Density-matrix bounds for SiCl₂ as Cl1–Si–Cl2 bends, (8e, 7o)

The model geometry is C2v, with these bond lengths in Å: each Si–Cl 2.09. Angle: Cl1–Si–Cl2 101°. From there the angle Cl1–Si–Cl2 is set to θ = 75°, 90°, 105°, 120°, 135°, 150°, 165° and 180°. At each point H is the Coulomb Hamiltonian of 8 electrons in the 7 natural orbitals of a ¹A₁ CASSCF/def2-SVP solution, with 20 inner orbitals (10 a₁, 1 a₂, 2 b₁, 7 b₂) kept full. This finite model is defined by its integrals in double precision, and its lower bounds say nothing about the continuum.

Orbitals at 105° (C2v labels; main atomic weights; outer means beyond the valence shells):
1 (a₂): nonbonding π; Cl 3p 99%
2 (b₁): π(Si–Cl); Cl 3p 88%, Si 3p 11%
3 (b₂): σ(Si–Cl); Cl 3p 77%, Si 3p 20%
4 (a₁): on Si; Si 3s 66%, Si 3p 29%
5 (b₁): Si 3pπ
6 (b₂): σ*(Si–Cl); Si 3p 67%, Cl 3p 14%, non-valence 13%
7 (a₁): partly outer

E(θ) is H's lowest singlet eigenvalue, in millihartree (mEh) from −1207.612 hartree. The correlation energy will mean its depth below the restricted Hartree–Fock solution of H that is reached from Φ, the closed-shell determinant of these orbitals with most weight in that state. How do the lower bounds hold up along this path, and do MP2 or coupled cluster fall below them?

Energy bounds are rounded outwards (lower ones down, upper ones up), and MP2, CCSD and CCSD(T) energies towards E. The bounds' gaps, and the percentages that follow, come from the printed numbers.

⟨H⟩ is linear in the one- and two-electron density matrices (the moments), so its minimum under conditions that every state obeys is a lower bound, here certified in interval arithmetic. The minimizing moments are called the optimum. With annihilators a, occupations n = a†a and their total N, ⟨B†B⟩ ≥ 0 for any linear combination B of monomials aa (D), a†a† (Q) or a†a (G). For aaa (T1) or a†aa (T2), the three-electron terms cancel in ⟨B†B + BB†⟩ ≥ 0. The moments are spin-invariant, and obey the sum rules ⟨X(N − 8)⟩ = ⟨XS_z⟩ = 0 for X = 1 or a†a.

Full CI gives the trial state Ψ (¹A₁), which is numerically exact, so the gaps below are the lower bounds' own slack.
θ | natural occupations | weight of Φ | correlation energy | E ≤
75° | 2.00 2.00 2.00 1.91 0.06 0.03 0.01 | 0.95 | 38.1 | 12.890
90° | 2.00 2.00 2.00 1.91 0.06 0.03 0.01 | 0.95 | 38.0 | −32.314
105° | 2.00 2.00 2.00 1.91 0.07 0.03 0.01 | 0.95 | 38.2 | −38.588
120° | 2.00 2.00 2.00 1.90 0.07 0.02 0.01 | 0.95 | 38.9 | −27.472
135° | 2.00 2.00 1.99 1.89 0.09 0.02 0.02 | 0.94 | 40.5 | −6.290
150° | 2.00 2.00 1.99 1.87 0.10 0.03 0.02 | 0.93 | 43.5 | 19.258
165° | 2.00 1.99 1.99 1.82 0.11 0.07 0.01 | 0.90 | 48.6 | 40.192
180° | 2.00 1.99 1.99 1.78 0.12 0.11 0.01 | 0.88 | 52.3 | 47.407

Lower bounds, with each gap as a share of the correlation energy:
θ | DQ | DQG | DQG+T1 | DQG+T1+T2
75° | −31.3 (116%) | 11.401 (3.9%) | 12.340 (1.4%) | 12.862 (0.073%)
90° | −72.6 (106%) | −33.694 (3.6%) | −32.833 (1.4%) | −32.339 (0.066%)
105° | −78.3 (104%) | −39.948 (3.6%) | −39.104 (1.4%) | −38.612 (0.063%)
120° | −69.7 (109%) | −28.978 (3.9%) | −28.036 (1.4%) | −27.498 (0.067%)
135° | −53.3 (116%) | −8.185 (4.7%) | −6.998 (1.7%) | −6.323 (0.081%)
150° | −33.4 (121%) | 16.51 (6.3%) | 18.207 (2.4%) | 19.214 (0.10%)
165° | −14.7 (113%) | 36.78 (7.0%) | 38.858 (2.7%) | 40.134 (0.12%)
180° | −5.2 (101%) | 44.40 (5.7%) | 46.147 (2.4%) | 47.348 (0.11%)
mean seconds | 0.09 | 0.2 | 0.3 | 1.3

Next is the DQG optimum, uncertified. An eigenvalue is the least value of a condition's mean square over B with coefficients of norm 1 (– if above −10⁻⁵).
θ | DQG gap | largest difference from Ψ's occupations | T1 eigenvalue | T2 eigenvalue | gap closed by T1
75° | 1.489 | 0.0020 | −0.0024 | −0.0031 | 63%
90° | 1.380 | 0.0021 | −0.0022 | −0.0028 | 62%
105° | 1.360 | 0.0017 | −0.0020 | −0.0026 | 62%
120° | 1.506 | 0.0018 | −0.0021 | −0.0027 | 63%
135° | 1.895 | 0.0024 | −0.0028 | −0.0034 | 63%
150° | 2.748 | 0.0044 | −0.0042 | −0.0048 | 62%
165° | 3.412 | 0.0059 | −0.0046 | −0.0067 | 61%
180° | 3.007 | 0.0071 | −0.0043 | −0.0082 | 58%

At 105°, Ψ has the leading weights |2222000⟩ 0.949, |2220200⟩ 0.031, |2220020⟩ 0.011 (digits are occupations of that point's natural orbitals, in order). The DQG optimum violates T2, for example on orbitals 3 [σ(Si–Cl)], 4 [on Si] and 6 [σ*(Si–Cl)]. Take B₁ = a†₆↓a₄↑a₃↑ and B₂ = a†₄↓a₆↑a₃↑ (braces are anticommutators).
rounded mean of | Ψ | DQG
{B₁†, B₁} = n₃↑n₄↑(1−n₆↓) + (1−n₃↑)(1−n₄↑)n₆↓ = n₆↓ + n₃↑n₄↑ − n₃↑n₆↓ − n₄↑n₆↓ | 0.9502 | 0.9522
{B₂†, B₂} = n₃↑(1−n₄↓)n₆↑ + (1−n₃↑)n₄↓(1−n₆↑) | 0.0109 | 0.0100
{B₁†, B₂} = −[n₃↑ + (1−n₃↑)]a†₄↑a†₄↓a₆↓a₆↑ = −a†₄↑a†₄↓a₆↓a₆↑ | 0.1010 | 0.1016
In the last column the cross term's size exceeds the Cauchy–Schwarz limit √(0.9522×0.0100) = 0.0976. For B = B₁ − 8B₂, ⟨B†B + BB†⟩ = 0.9522 + 64×0.0100 − 16×0.1016 = −0.0334, against 0.0318 in Ψ. Alone, this 2×2 block gives E ≥ −39.879, closing 5.1% of the gap.

That optimum also violates T1, for example on orbitals 3 [σ(Si–Cl)], 4 [on Si] and 6 [σ*(Si–Cl)]. Take B₁ = a₄↓a₄↑a₃↑ and B₂ = a₆↓a₆↑a₃↑.
rounded mean of | Ψ | DQG
{B₁†, B₁} = n₃↑n₄↑n₄↓ + (1−n₃↑)(1−n₄↑)(1−n₄↓) = 1 − n₃↑ − n₄↑ − n₄↓ + n₃↑n₄↑ + n₃↑n₄↓ + n₄↑n₄↓ | 0.9503 | 0.9520
{B₂†, B₂} = n₃↑n₆↑n₆↓ + (1−n₃↑)(1−n₆↑)(1−n₆↓) | 0.0109 | 0.0103
{B₁†, B₂} = [n₃↑ + (1−n₃↑)]a†₄↑a†₄↓a₆↓a₆↑ = a†₄↑a†₄↓a₆↓a₆↑ | −0.1010 | −0.1016
In the last column the cross term's size exceeds the Cauchy–Schwarz limit √(0.9520×0.0103) = 0.0990. For B = B₁ + 9B₂, ⟨B†B + BB†⟩ = 0.9520 + 81×0.0103 − 18×0.1016 = −0.0425, against 0.0152 in Ψ. Alone, this 2×2 block gives E ≥ −39.898, closing 3.7% of the gap.

At 165°, where the DQG gap is largest in mEh, Ψ has the leading weights |2222000⟩ 0.902, |2220200⟩ 0.052, |2220020⟩ 0.035. The DQG optimum violates T1, for example on orbitals 4 [σ*(Si–Cl)], 5 [π*(Si–Cl)], 6 [on Si] and 7 [σ*(Si–Cl)]. Take B₁ = a₇↓a₇↑a₆↑, B₂ = a₆↑a₅↓a₅↑ and B₃ = a₆↑a₄↓a₄↑.
rounded mean of | Ψ | DQG
{B₁†, B₁} = n₆↑n₇↑n₇↓ + (1−n₆↑)(1−n₇↑)(1−n₇↓) = 1 − n₆↑ − n₇↑ − n₇↓ + n₆↑n₇↑ + n₆↑n₇↓ + n₇↑n₇↓ | 0.9559 | 0.9595
{B₂†, B₂} = n₅↑n₅↓n₆↑ + (1−n₅↑)(1−n₅↓)(1−n₆↑) | 0.9057 | 0.9075
{B₃†, B₃} = n₄↑n₄↓n₆↑ + (1−n₄↑)(1−n₄↓)(1−n₆↑) | 0.0546 | 0.0522
{B₁†, B₂} = [n₆↑ + (1−n₆↑)]a†₇↑a†₇↓a₅↓a₅↑ = a†₇↑a†₇↓a₅↓a₅↑ | 0.0107 | 0.0120
{B₁†, B₃} = [n₆↑ + (1−n₆↑)]a†₇↑a†₇↓a₄↓a₄↑ = a†₇↑a†₇↓a₄↓a₄↑ | −0.0432 | −0.0477
{B₂†, B₃} = [n₆↑ + (1−n₆↑)]a†₅↑a†₅↓a₄↓a₄↑ = a†₅↑a†₅↓a₄↓a₄↑ | −0.2170 | −0.2184
For B = B₁ + 3B₂ + 13B₃, the last column gives ⟨B†B + BB†⟩ = 0.9595 + 9×0.9075 + 169×0.0522 + 6×0.0120 − 26×0.0477 − 78×0.2184 = −0.2546, against 0.3496 in Ψ. Alone, this 3×3 block gives E ≥ 36.86, closing 2.3% of the gap.

That optimum also violates T2, for example on orbitals 2 [π(Si–Cl)], 4 [σ*(Si–Cl)] and 5 [π*(Si–Cl)]. Take B₁ = a†₅↓a₄↑a₂↑ and B₂ = a†₄↓a₅↑a₂↑.
rounded mean of | Ψ | DQG
{B₁†, B₁} = n₂↑n₄↑(1−n₅↓) + (1−n₂↑)(1−n₄↑)n₅↓ = n₅↓ + n₂↑n₄↑ − n₂↑n₅↓ − n₄↑n₅↓ | 0.9043 | 0.9081
{B₂†, B₂} = n₂↑(1−n₄↓)n₅↑ + (1−n₂↑)n₄↓(1−n₅↑) | 0.0526 | 0.0508
{B₁†, B₂} = −[n₂↑ + (1−n₂↑)]a†₄↑a†₄↓a₅↓a₅↑ = −a†₄↑a†₄↓a₅↓a₅↑ | 0.2170 | 0.2184
In the last column the cross term's size exceeds the Cauchy–Schwarz limit √(0.9081×0.0508) = 0.2148. For B = B₁ − 4B₂, ⟨B†B + BB†⟩ = 0.9081 + 16×0.0508 − 8×0.2184 = −0.0263, against 0.0099 in Ψ. Alone, this 2×2 block gives E ≥ 36.83, closing 1.5% of the gap.

At 180°, Ψ has the leading weights |2222000⟩ 0.882, |2220200⟩ 0.057, |2220020⟩ 0.050. The DQG optimum violates T2, for example on orbitals 2 [π(Si–Cl)], 4 [σ*(Si–Cl)] and 5 [Si 3pπ]. Take B₁ = a†₅↑a₄↑a₂↑ and B₂ = a†₄↓a₅↓a₂↑.
rounded mean of | Ψ | DQG
{B₁†, B₁} = n₂↑n₄↑(1−n₅↑) + (1−n₂↑)(1−n₄↑)n₅↑ = n₅↑ + n₂↑n₄↑ − n₂↑n₅↑ − n₄↑n₅↑ | 0.8864 | 0.8928
{B₂†, B₂} = n₂↑(1−n₄↓)n₅↓ + (1−n₂↑)n₄↓(1−n₅↓) | 0.0603 | 0.0582
{B₁†, B₂} = [n₂↑ + (1−n₂↑)]a†₄↑a†₄↓a₅↓a₅↑ = a†₄↑a†₄↓a₅↓a₅↑ | −0.2267 | −0.2338
In the last column the cross term's size exceeds the Cauchy–Schwarz limit √(0.8928×0.0582) = 0.2279. For B = B₁ + 4B₂, ⟨B†B + BB†⟩ = 0.8928 + 16×0.0582 − 8×0.2338 = −0.0464, against 0.0376 in Ψ. Alone, this 2×2 block, the better of two tried, gives E ≥ 44.48, closing 2.7% of the gap.

MP2, CCSD (iterated from the CISD amplitudes) and CCSD(T) are floating-point values for the same H, on the restricted Hartree–Fock solution that Φ relaxes to.
θ | HOMO–LUMO gap (hartree) | MP2 | CCSD | CCSD(T)
75° | 0.54 | 27.1 | 13.12 | 12.920
90° | 0.54 | −18.0 | −32.11 | −32.285
105° | 0.53 | −24.1 | −38.38 | −38.558
120° | 0.51 | −12.5 | −27.24 | −27.436
135° | 0.48 | 9.7 | −6.01 | −6.241
150° | 0.44 | 37.3 | 19.64 | 19.334
165° | 0.41 | 62.7 | 40.70 | 40.306
180° | 0.40 | 73.1 | 47.90 | 47.513
All the values shown lie above the upper bounds, and so above E.

One point's lower bound and another's upper bound enclose E(180°) − E(105°), which the trial energies put at 85.995.
conditions | at least | at most | width over that
DQG | 44.40 − (−38.588) = 82.988 | 47.407 − (−39.948) = 87.355 | 5.1%
DQG+T1 | 46.147 − (−38.588) = 84.735 | 47.407 − (−39.104) = 86.511 | 2.1%
DQG+T1+T2 | 47.348 − (−38.588) = 85.936 | 47.407 − (−38.612) = 86.019 | 0.097%
DQG proves that 105° is the lowest of these points in this orbital space, whereas DQ cannot rule out 90°, 120° or 135°.